Ground-state bootstrap of a circuit of four Josephson junctions on three islands

Superconducting islands 1, 2 and 3 and the ground, 0, are joined by the junctions 1–0, 1–2 (flux phase π/2), 1–3 and 2–0. A junction of the default area, 1, has capacitance C and Josephson energy 6, in units of e²/2C. A further capacitance C joins each of 1–0, 2–0 and 3–0. H = 4nᵀc⁻¹n + V, where c is the capacitance matrix in units of C, nⱼ = −i ∂/∂φⱼ counts Cooper pairs, with no cut-off, and
  V = −6 cos φ₁ − 6 cos φ₂ − 6 cos(φ₁ − φ₃) + 6 sin(φ₁ − φ₂).
Bound the ground energy E₀ on both sides.

Bounds, including derived ones, are rounded outwards (lower ones down, upper ones up). Gaps and growth factors come from the printed numbers.

Here c = [4, −1, −1; −1, 3, 0; −1, 0, 2], so the charging energy is (24n₁² + 16n₁n₂ + 24n₁n₃ + 28n₂² + 8n₂n₃ + 44n₃²)/19. For an angle θ, write i[H, θ] = 2κm with [θ, m] = i, and V′ = i[m, V]. The stationarity of m sin tθ is the recursion 2κt⟨m cos tθ m⟩ = ⟨V′ sin tθ⟩ − ½κt³⟨cos tθ⟩. For instance, at t = 1:
  θ = φ₁: κ = 24/19, m = (6n₁ + 2n₂ + 3n₃)/6, V′ = 6 sin φ₁ + 2 sin φ₂ + 3 sin(φ₁ − φ₃) + 4 cos(φ₁ − φ₂)
    ⟨m cos θ m⟩ = (114 − 24⟨cos φ₁⟩ + 76⟨sin φ₂⟩ + 57⟨cos φ₃⟩ − 114⟨cos 2φ₁⟩ − 38⟨cos(φ₁ + φ₂)⟩ + 38⟨cos(φ₁ − φ₂)⟩ − 57⟨cos(2φ₁ − φ₃)⟩ + 76⟨sin(2φ₁ − φ₂)⟩)/96
  θ = φ₁ − φ₃: κ = 44/19, m = (3n₁ + n₂ − 8n₃)/11, V′ = (18 sin φ₁ + 6 sin φ₂ + 66 sin(φ₁ − φ₃) + 12 cos(φ₁ − φ₂))/11
    ⟨m cos θ m⟩ = (627 + 171⟨cos φ₃⟩ − 242⟨cos(φ₁ − φ₃)⟩ + 114⟨sin(φ₂ − φ₃)⟩ − 171⟨cos(2φ₁ − φ₃)⟩ − 57⟨cos(φ₁ + φ₂ − φ₃)⟩ + 57⟨cos(φ₁ − φ₂ − φ₃)⟩ − 627⟨cos(2φ₁ − 2φ₃)⟩ + 114⟨sin(2φ₁ − φ₂ − φ₃)⟩)/968

For a real periodic F, H is the local energy ε = (H exp F)/exp F plus a positive form in the operators ∂ⱼ − ∂ⱼF. Take
  F = 0.9 cos φ₁ + cos φ₂ + 0.9 cos(φ₁ − φ₃) − 0.9 sin(φ₁ − φ₂)
  ∂₁F = −0.9 sin φ₁ − 0.9 sin(φ₁ − φ₃) − 0.9 cos(φ₁ − φ₂)
  ∂₂F = −sin φ₂ + 0.9 cos(φ₁ − φ₂)
  ∂₃F = 0.9 sin(φ₁ − φ₃)
  ε = (−2806 − 4620 cos φ₁ + 900 sin φ₁ − 4300 cos φ₂ − 648 sin φ₂ − 486 cos φ₃ + 486 cos 2φ₁ + 360 cos(φ₁ + φ₂) − 3720 cos(φ₁ − φ₃) − 360 cos(φ₁ − φ₂) + 4080 sin(φ₁ − φ₂) + 700 cos 2φ₂ − 324 sin(φ₂ − φ₃) + 486 cos(2φ₁ − φ₃) − 648 sin(2φ₁ − φ₂) + 180 cos(φ₁ + φ₂ − φ₃) − 180 cos(φ₁ − φ₂ − φ₃) − 900 sin(φ₁ − 2φ₂) + 891 cos(2φ₁ − 2φ₃) − 324 sin(2φ₁ − φ₂ − φ₃) − 729 cos(2φ₁ − 2φ₂))/950
A sum of squares proves ε ≥ −16, so E₀ ≥ −16.

At level L, an operator O combines products of up to L of V's exponentials, and of up to L − 1 with one nⱼ. Every state has ⟨O†O⟩ ≥ 0, and the ground state is stationary and has ⟨O†[H, O]⟩ ≥ 0 too. The least and greatest ⟨H⟩ that they allow bound E₀, by exactly checked semidefinite duals. The gap is from the lower bound to the best trial energy, relative to the zero-point energy, E₀ − min V ≈ 7.06.

L | operators | lower, from ⟨O†O⟩ alone | lower | upper | gap | seconds
1 | 12 | −15.08 | −14.99 | none | 0.066 | 0.1
2 | 62 | −14.552 | −14.5310 | −13.33 | 9.5×10⁻⁴ | 42

Trial states give E₀ ≤ −13.52 (a product state) and E₀ ≤ −14.5243 (all |nⱼ| ≤ 9). With constraints left out at level 2:

restriction | lower | distance from the best trial energy grows by
no exponential multiplies an nⱼ | −14.612 | ×13
no new operator uses φ₁ − φ₃ | −14.72 | ×29
no new operator uses φ₁ − φ₂ | −14.5340 | ×1.4

The constraints bound other means too. The last two columns are uncertified.

mean of | certified at level 2, with ⟨H⟩ ≤ the trial energy | an optimum of ⟨O†O⟩ ≥ 0 at level 1 | product state
cos φ₁ | [0.7485, 0.7500] | 0.75 | 0.79
sin(φ₁ − φ₂) | [−0.7113, −0.7098] | −0.71 | −0.65
cos(φ₁ − φ₃) | [0.7789, 0.7855] | 0.79 | 0.68
cos φ₂ | [0.7335, 0.7351] | 0.73 | 0.75

With a flux phase of 0 on junction 1–2 instead, level 2 and a trial state put E₀ in [−16.5739, −16.5670], lower by at least 2.03. With a flux phase of π on junction 1–2 instead, level 2 and a trial state put E₀ in [−9.365, −9.337], higher by at least 5.15. The harmonic approximation min V + ½Σω, with min V ≈ −21.588 and ω ≈ 3.72, 5.19, 5.93, gives −14.168, which is provably too high.